Proving the ground-state spin of a seven-site cluster with 11 bonds as a hopping varies

The seven sites have one orbital each, and the 11 bonds are 1–2–…–7, 2–5, 2–7, 3–6, 4–6 and 4–7. The Hamiltonian is H = −t Σ hᵢⱼ + U Σ nᵢ↑nᵢ↓, where hᵢⱼ = Σσ (c†ᵢσ cⱼσ + h.c.) hops along a bond. Here t = −1 and U = 4, so energies are in units of |t|.

Let H(λ) be this Hamiltonian with the hopping on 2–3 multiplied by λ. E(S) is the finite model's lowest energy with seven electrons and total spin S. Which spin is lowest at each point of 1.2 ≤ λ ≤ 2.4?

Lower bounds are rounded down, intervals where the spin is proved are rounded inwards, and those that contain a crossing outwards. Percentages come from the printed intervals.

Values on a grid prove nothing in between, but each E is a minimum of functions linear in λ, and so is concave. It therefore lies above the chord through any two lower bounds, between their points, and below the straight line ⟨H(λ)⟩ of any one trial state, whose slope is that state's hopping energy on the scaled bonds per unit λ. The lower bounds below come from verified Cholesky factorizations (the numbers of multiplets are 784 for S = 1/2 and 392 for S = 3/2; 0.8 s in all), and the lines from the lowest state at each point, rounded upwards.

λ | E(1/2) ≥ | line above E(1/2) | E(3/2) ≥ | line above E(3/2) | other spins ≥
1.2 | −4.3754 | −3.6 − 0.646λ | −4.2049 | −3.049 − 0.9631λ | −3.4404
1.8 | −4.9390 | −2.7221 − 1.2315λ | −4.9245 | −2.4243 − 1.3889λ | −3.9948
1.9 | −5.0665 | −2.563 − 1.3176λ | −5.0657 | −2.3392 − 1.4349λ | −4.1072
2 | −5.2023 | −2.4114 − 1.3953λ | −5.2113 | −2.2598 − 1.4756λ | −4.2250
2.4 | −5.8112 | −1.8562 − 1.6478λ | −5.8280 | −1.9908 − 1.5987λ | −4.7438

The lines above E(1/2) from λ = 1.2 and 1.8 meet at λ ≈ 1.4994, at a height of −4.5686. The nearest rival chord, under E(3/2), is at −4.5640 there and clears both ends too, so S = 1/2 on that whole interval. Between λ = 1.8 and 1.9, the chord under E(3/2) minus the line −2.7221 − 1.2315λ above E(1/2) goes from 0.0143 to −0.00375, which gives S = 1/2 from 1.8 up to 1.879. Between λ = 2 and 1.9, the chord under E(1/2) minus the line −2.2598 − 1.4756λ above E(3/2) goes from 0.0087 to −0.00306, which gives S = 3/2 from 2 down to 1.927. The points were chosen one at a time, each near the middle of a long stretch that was still open. Using every interval's chords and the lines from its two ends, they decide this much:

point added | proved | share of the range left open
1.2 and 2.4 | S = 1/2 on (1.2, 1.44); S = 3/2 on (2.36, 2.4) | 77%
2 | S = 1/2 on (1.2, 1.47); S = 3/2 on (1.99, 2.4) | 43%
1.8 | S = 1/2 on (1.2, 1.87); S = 3/2 on (1.95, 2.4) | 6.7%
1.9 | S = 1/2 on (1.2, 1.905); S = 3/2 on (1.913, 2.4) | 0.67%

The doublet and the quartet cross somewhere in 1.905 ≤ λ ≤ 1.913. At λ = 1.9 their lines' slopes are −1.3176 and −1.4349, so raising λ favours the quartet.